Adsorbed layer on the stuffed honeycomb lattice, with V₁, V₁′, ε_A and ε_B

The infinite stuffed honeycomb lattice consists of the integer points (x, y), of type A where x − y is divisible by 3 and B elsewhere, with metric R² = x² + xy + y². Each site has an occupation n = 0 or 1, and H = Σ V nᵢnⱼ, counting each pair once, with couplings labelled by symmetry class. A particle also costs ε_A on type A and ε_B on type B. The particles model adatoms on the top (A) and hollow (B) sites of a close-packed layer, ignoring any lower symmetry of the substrate.

class | R² | example | pairs per site
1 | 1 | (0,0) to (1,0), A–B | 2
1′ | 1 | (1,0) to (0,1), B–B | 1

Bound the least energy per site E₀ at each coverage θ from 0 to 1, for (V₁, V₁′, ε_A, ε_B) = (10, 7, 0, 6), (6, 5, 1, 0) and (4, 4, 0, 1).

With spatial averages θ = ⟨n⟩ and P = ⟨nᵢnⱼ⟩, the energy per site is E = 2V₁P₁ + V₁′P₁′ + (1/3)ε_A θ_A + (2/3)ε_B θ_B. An inequality that holds in every state of a small cluster can be averaged over all the cluster's symmetry images. That makes it a linear constraint on these moments in any configuration, periodic or not. Below, a, b, c, … are the values on a cluster's sites, in order, and brackets give the classes of their pairs. Coexisting domains of two structures attain the chord between their points (θ, E). Kanamori's method proves a chord to be E₀ by writing E minus the chord as a sum of nonnegative terms. Overall θ = (θ_A + 2θ_B)/3.

For (10, 7, 0, 6), E = 4θ_B + 20P₁ + 7P₁′. A search of periodic cells suggests these structures, with moments (θ_A, θ_B, P₁, P₁′):
I: the empty lattice; (0, 0, 0, 0); θ = 0, E = 0
II: particles on type A and vacancies on type B; (1, 0, 0, 0); θ = 1/3, E = 0
III: vacancies on type A and particles on type B; (0, 1, 0, 1); θ = 2/3, E = 11
IV: the full lattice; (1, 1, 1, 1); θ = 1, E = 31

Chord I–II is exact, as E = 4θ_B + 20P₁ + 7P₁′ ≥ 0.
On the pair a (0,0), b (1,0) [types AB; in class 1], L₁ = ⟨(1−a)(1−b)⟩ = 1 − θ_A − θ_B + P₁ ≥ 0.
On the equilateral triangle a (0,0), b (1,0), c (0,1) [types ABB; ab, ac in class 1; bc in 1′], the integer N = a+b+c has ⟨N⟩ = θ_A + 2θ_B and ⟨N²⟩ = θ_A + 2θ_B + 4P₁ + 2P₁′, so (N−1)(N−2) ≥ 0 gives L₂ = 1 − θ_A − 2θ_B + 2P₁ + P₁′ ≥ 0.
Chord II–III is exact, as E − (33θ − 11) = 4L₁ + 7L₂ + 2P₁ ≥ 0.
On (1,0), (0,1) [types BB; in class 1′], L₃ = ⟨(1−a)(1−b)⟩ = 1 − 2θ_B + P₁′ ≥ 0.
Chord III–IV is exact, as E − (60θ − 29) = 20L₁ + 7L₃ + 2(1 − θ_B) ≥ 0.

So at chemical potential μ the ground state has θ = 1/3 for 0 < μ < 33 and θ = 2/3 for 33 < μ < 60. A linear program at fixed θ also bounds E₀, starting from the range that the one-site moments leave each term alone (Fréchet's inequalities). At the θ of II and III these already give E₀ ≥ 0 and 11, which they attain. The L add nothing there.

For (6, 5, 1, 0), E = (1/3)θ_A + 12P₁ + 5P₁′. The candidates are:
I: θ = 0, E = 0
V: particles only where x − y ≡ 1 mod 3 (3-site cell); (0, 1/2, 0, 0); θ = 1/3, E = 0
III: θ = 2/3, E = 5
IV: θ = 1, E = 52/3

Chord I–V is exact, as E = (1/3)θ_A + 12P₁ + 5P₁′ ≥ 0.
Chord V–III is exact, as E − (15θ − 5) = (14/3)L₂ + (1/3)L₃ + (8/3)P₁ ≥ 0.
Chord III–IV is exact, as E − (37θ − 59/3) = 12L₁ + 5L₃ + (8/3)(1 − θ_B) ≥ 0.
So θ = 1/3 for 0 < μ < 15 and θ = 2/3 for 15 < μ < 37.

For (4, 4, 0, 1), E = (2/3)θ_B + 8P₁ + 4P₁′. The candidates are:
I: θ = 0, E = 0
II: θ = 1/3, E = 0
VI: vacancies only where x − y ≡ 2 mod 3 (3-site cell); (1, 1/2, 1/2, 0); θ = 2/3, E = 13/3
IV: θ = 1, E = 38/3

Chord I–II is exact, as E = (2/3)θ_B + 8P₁ + 4P₁′ ≥ 0.
Chord II–VI is exact, as E − (13θ − 13/3) = (2/3)L₁ + (11/3)L₂ + (1/3)P₁′ ≥ 0.
Chord VI–IV is exact, as E − (25θ − 37/3) = 8L₁ + 4L₃ + (1/3)(1 − θ_A) ≥ 0.
So θ = 1/3 for 0 < μ < 13 and θ = 2/3 for 13 < μ < 25.

The searches whose results were kept took 0.4 s.